A dilute three-dimensional Bose gas with one repulsive step

Spinless bosons fill space, with ħ = mass = 1 and a pair potential v(r) that is 100 up to r = 1 and 0 beyond. We bound the ground-state energy per particle, e, in the thermodynamic limit, at the densities n = 0.0001, n = 2×10⁻⁸, n = 2×10⁻¹¹ and n = 2×10⁻¹⁴.

Bounds on e are rounded outwards (lower ones down, upper ones up), and the gaps between them come from the printed numbers. Each k² is rounded down.

Solve ∇²f = vf outwards, with sinh(κr)/r and cosh(κr)/r, κ = √v: κ = 10 gives f′/f = 9.000 at r = 1. Matching 1 − a/r gives the scattering length a = 9.000/10 = 0.9000. Energies marked * are in units of the dilute limit, 2πna. The mean field would give e* ≤ 37.038.

Dyson's lemma. If −∇²f + vf = k²f has f > 0 and f′ ≥ 0 up to R, then integrating along rays in the other particles' Voronoi cells gives H ≥ k²X/2, where X counts the particles with a neighbour within R. The others form a packing, so their share is at most √2/(nR³) (Hales), and e ≥ k²(1 − share)/2.

From above, take such an f with f′(b) just above 0, scaled to 1 from b on. Its product over pairs has e = (n/2)∫g(v − ½∇²ln f) (Jackson–Feenberg). The bracket is nonnegative, and as f ≤ 1 the pair distribution obeys g ≤ f²/(1 − h)², with h = n∫(1 − f²). So e ≤ e₂/(1 − h)², where e₂ = (n/2)∫(f′² + vf²).

Quantity | n = 0.0001 | n = 2×10⁻⁸ | n = 2×10⁻¹¹ | n = 2×10⁻¹⁴
na³ | 0.0000729 | 1.46×10⁻⁸ | 1.46×10⁻¹¹ | 1.46×10⁻¹⁴
R | 30 | 530 | 5500 | 55000
k² | 0.000105 | 1.81×10⁻⁸ | 1.62×10⁻¹¹ | 1.62×10⁻¹⁴
packed share | 0.5238 | 0.475 | 0.425 | 0.425
e* ≥ | 0.0442 | 0.0420 | 0.0411 | 0.0411
b | 10 | 200 | 2000 | 20000
h | 0.0237 | 0.00181 | 0.000181 | 0.0000181
e₂* | 1.1190 | 1.0054 | 1.00054 | 1.00005
e* ≤ | 1.1740 | 1.0091 | 1.0010 | 1.0001

Cells (Lieb–Yngvason). In Neumann cells of side ℓ, keep a share η of the kinetic energy, with gap Δ = ηπ²/(2ℓ²), and turn the rest into UX, with U = (1 − η)k²/2. In the constant state |0⟩ of p particles, let q be the chance that a pair is within R, and q₀ ≤ 1 its value without walls. Then ⟨X⟩ ≥ x = p(q/q₀)(1 − (1 − q₀)^(p−1)), and counting pairs gives ⟨X²⟩/⟨X⟩ ≤ w = min(p, p(p − 1)q[2 + (p − 2)(4q₀ + (p − 3)q)]/x). Since X ≥ X|0⟩⟨0|X/⟨X⟩, the cell's energy Eₚ is at least the smaller root of E² − (Δ + Uw)E + ΔUx, and E₁ = 0. If Eₚ ≥ μp − c up to a p at which Eₚ ≥ μp, superadditivity extends that to all p, and e ≥ μ − c/(nℓ³). The tables show a few p, and their x, w and Eₚ* use unrounded inputs.

n = 0.0001: ℓ = 28, R = 11, k² = 0.00236 and η = 0.44 give Δ* = 4.90, U* = 1.17 and q = 0.1561. Take μ* = 0.2600.
p | 2 | 4 | 6
x | 0.3122 | 1.438 | 2.835
w | 2.000 | 4.000 | 6.000
Eₚ* | 0.2560 | 0.9548 | 1.569
Eₚ* − μ*p | −0.264 | −0.0852 | 0.009
The worst of all p ≤ 6 is p = 2, so e* ≥ 0.2600 − 0.264/2.1952, which certifies 0.139.

n = 2×10⁻⁸: ℓ = 630, R = 130, k² = 0.00000124 and η = 0.29 give Δ* = 31.9, U* = 3.89 and q = 0.02885. Take μ* = 0.6295.
p | 2 | 5 | 9 | 13
x | 0.05769 | 0.5458 | 1.828 | 3.692
w | 2.000 | 2.764 | 4.819 | 8.279
Eₚ* | 0.1813 | 1.653 | 4.967 | 8.194
Eₚ* − μ*p | −1.0777 | −1.4945 | −0.6985 | 0.0105
The worst of all p ≤ 13 is p = 5, so e* ≥ 0.6295 − 1.4945/5.00094, which certifies 0.330.

n = 2×10⁻¹¹: ℓ = 8400, R = 1100, k² = 2.03×10⁻⁹ and η = 0.16 give Δ* = 98.9, U* = 7.54 and q = 0.008082. Take μ* = 1.026.
p | 2 | 5 | 11 | 23 | 34
x | 0.01616 | 0.1594 | 0.8523 | 3.710 | 7.827
w | 2.000 | 2.192 | 3.046 | 6.817 | 13.00
Eₚ* | 0.1058 | 1.039 | 5.459 | 21.47 | 36.35
Eₚ* − μ*p | −1.9462 | −4.091 | −5.827 | −2.128 | 1.466
The worst of all p ≤ 34 is p = 11, so e* ≥ 1.026 − 5.827/11.85408, which certifies 0.534.

n = 2×10⁻¹⁴: ℓ = 110000, R = 9600, k² = 3.05×10⁻¹² and η = 0.089 give Δ* = 321, U* = 12.3 and q = 0.002519. Take μ* = 1.388.
p | 2 | 13 | 27 | 57 | 87
x | 0.005038 | 0.3870 | 1.708 | 7.455 | 16.78
w | 2.000 | 2.437 | 3.923 | 10.89 | 23.51
Eₚ* | 0.05750 | 4.404 | 19.25 | 78.03 | 141.2
Eₚ* − μ*p | −2.7185 | −13.64 | −18.226 | −1.086 | 20.444
The worst of all p ≤ 87 is p = 27, so e* ≥ 1.388 − 18.226/26.62, which certifies 0.703.

Result | n = 0.0001 | n = 2×10⁻⁸ | n = 2×10⁻¹¹ | n = 2×10⁻¹⁴
e* ≥, cells reoptimized for Temple's Ux(Δ − Uw)/(Δ − Ux) | 0.107 | 0.293 | 0.519 | 0.696
best gap/upper bound | 88% | 67% | 47% | 30%